Is there a gap in a qubit chain with the moves 001 ↔ 010 and 011 ↔ 101 ↔ 110?

Each site of an infinite chain has the states |0⟩, |1⟩, and H = Σhᵢ, where hᵢ acts on 3 consecutive sites as P₁ + P₂ + P₃, with orthogonal projectors on
P₁: 2|001⟩ + |010⟩
P₂: |011⟩ − 3|101⟩ + 2|110⟩
P₃: the span of |100⟩, |111⟩
Bound Δ, the infimum of the positive spectrum over all finite defects and domain walls between zero-energy states.

All bounds are rounded outwards (lower ones down, upper ones up). The percentage width comes from the printed bounds, as does the percentage after “at least”, which is rounded down.

The moves conserve the count N(1). Up to period 3, the repeating pattern on which no term acts is 0.

Upper bounds. H maps a finite defect in such patterns only to other shapes and positions of it, and any positive level among these is at least Δ (z is the Bloch phase per step, tried at ±1). A search of hundreds of defects for low levels gave this example:
- …000 1 000… only hops, in steps of 1. On it 5H = 10 + 2z + 2z⁻¹. At z = −1 this is 6/5.

On 4 sites, h₁+h₂ splits the strings on which it acts into connected classes:
0001 0010 0100: [[4,2,0], [2,5,2], [0,2,6]]/5, eigenvalues 2/5, 1, 8/5
0011 0101 0110 1001 1010 1100: [[61,13,10,0,0,0], [13,59,−30,0,0,0], [10,−30,25,0,−15,10], [0,0,0,126,28,0], [0,0,−15,28,59,−30], [0,0,10,0,−30,90]]/70, characteristic polynomial 4900x⁶ − 29400x⁵ + 67380x⁴ − 73520x³ + 38065x² − 7490x + 49, eigenvalues 0.00677, 0.501, 0.885, 1.12, …
0111 1011 1101 1110: [[15,−3,2,0], [−3,10,−9,2], [2,−9,13,−6], [0,2,−6,18]]/14, characteristic polynomial 196x⁴ − 784x³ + 1025x² − 482x + 49, eigenvalues 0.138, 0.834, 1.17, 1.86
1000: 1
1111: 2

On 5 sites, h₁+h₂+h₃ has these classes:
00001 00010 00100 01000: [[4,2,0,0], [2,5,2,0], [0,2,10,2], [0,0,2,6]]/5, characteristic polynomial (x − 1)(25x³ − 100x² + 112x − 32), eigenvalues 0.439, 1, 1.28, 2.28
the 10 strings connected to 00011: eigenvalues 0.528, 0.702, 1, 1.09, …
the 10 strings connected to 00111: eigenvalues 0.188, 0.317, 0.887, 1.15, …
01111 10111 11011 11101 11110: [[29,−3,2,0,0], [−3,24,−9,2,0], [2,−9,14,−9,2], [0,2,−9,27,−6], [0,0,2,−6,32]]/14, characteristic polynomial 686x⁵ − 6174x⁴ + 21126x³ − 33772x² + 24364x − 5807, eigenvalues 0.449, 1.52, 1.92, 2.28, …
10000: 1
11111: 3

A short certificate, checked exactly, is M = 0.2{h₁,h₂} + 0.4{h₂,h₃} + 0.3{h₃,h₄} + 0.1{h₄,h₅} + 0.4{h₁,h₃} + 0.2{h₂,h₄} + 0.4{h₃,h₅} + 0.4{h₁,h₄} + 0.6{h₂,h₅} + {h₁,h₅} + ΣᵢΣ_P aᵢ(P) Pᵢ ≥ 0, where h = ΣP:
projector | a₁, a₂, a₃, a₄, a₅ | 1 − Σa
P₁ | −0.15, 0, 0.2, 0.1, 0.04 | 0.81
P₂ | −0.16, 0.1, 0.2, 0.15, −0.1 | 0.81
P₃ | 0.01, 0.1, 0, 0.24, −0.16 | 0.81
The anticommutators have total weight 1 at each distance up to 4, as in H², and farther terms commute and have products ≥ 0. So the translates of M add up to at most H² − 0.81H, and Δ ≥ 0.81.

Lower bounds. Let εₘ be the least nonzero level of m consecutive terms with open ends. Terms more than 2 apart commute, so their products are ≥ 0, and ‖h‖ ≤ 1. Squaring the block and adding its translates, as Knabe did, then gives Δ ≥ (mεₘ − 2²)/(m − 2), which no length below makes positive. More flexibly, a semidefinite program makes Σᵢⱼhᵢhⱼ/(m − |i − j|) − γΣhᵢ/m + Y⊗1 − 1⊗Y ≥ 0 on the block, where Y acts on the excited states of m − 1 terms, within each class of strings that they connect. Over all translates Y cancels and only distant products are missing, so H² ≥ γH and Δ ≥ γ.
m | largest matrix | εₘ ≥ | in the class of | unknowns in Y | γ | seconds
3 | 10 | 0.1883 | 00111 | 39 | 0.0961 | 0.06
4 | 20 | 0.3733 | 000111 | 137 | 0.577 | 0.1
5 | 35 | 0.4422 | 0000001 | 488 | 1.130 | 0.2
6 | 70 | 0.4422 | 00000001 | 1773 | 1.19999 | 2
7 | 126 | 0.4422 | 000000001 | – | not run | 0.05
8 | 252 | 0.4422 | 0000000001 | – | not run | 0.3

What mattered at m = 6. Each version of that inequality is limited by a worst block state (uncertified), whose products at distance 0, 1, … add up to about the best γ, in units of its energy. With Y = 0 it has ≈0, ≈0, <1, 4, 58, 38% of its energy on successive terms, whereas Y forces equal shares.
version | % of its energy in the leading parts of h | products by distance | γ
Y = 0 | P₁: 94, P₃: 6 | 1.000, −0.764, 0.123, ≈0, ≈0, ≈0 | 0.359
no products beyond distance 2 | P₂: 64, P₁: 18, P₃: 18 | 1.000, −0.237, −0.489 | 0.274
full | P₃: 83, P₁: 17 | 1.000, −0.467, 0.667, ≈0, ≈0, ≈0 | 1.19999

So 1.19999 ≤ Δ ≤ 6/5, a width of under 0.001% of the upper bound. The level ε₈ ≤ 0.4423, with ≈0, ≈0, ≈0, ≈0, <1, 5, 58, 37% of its energy on successive terms, lies at least 63% below Δ: the ends put it inside the bulk gap.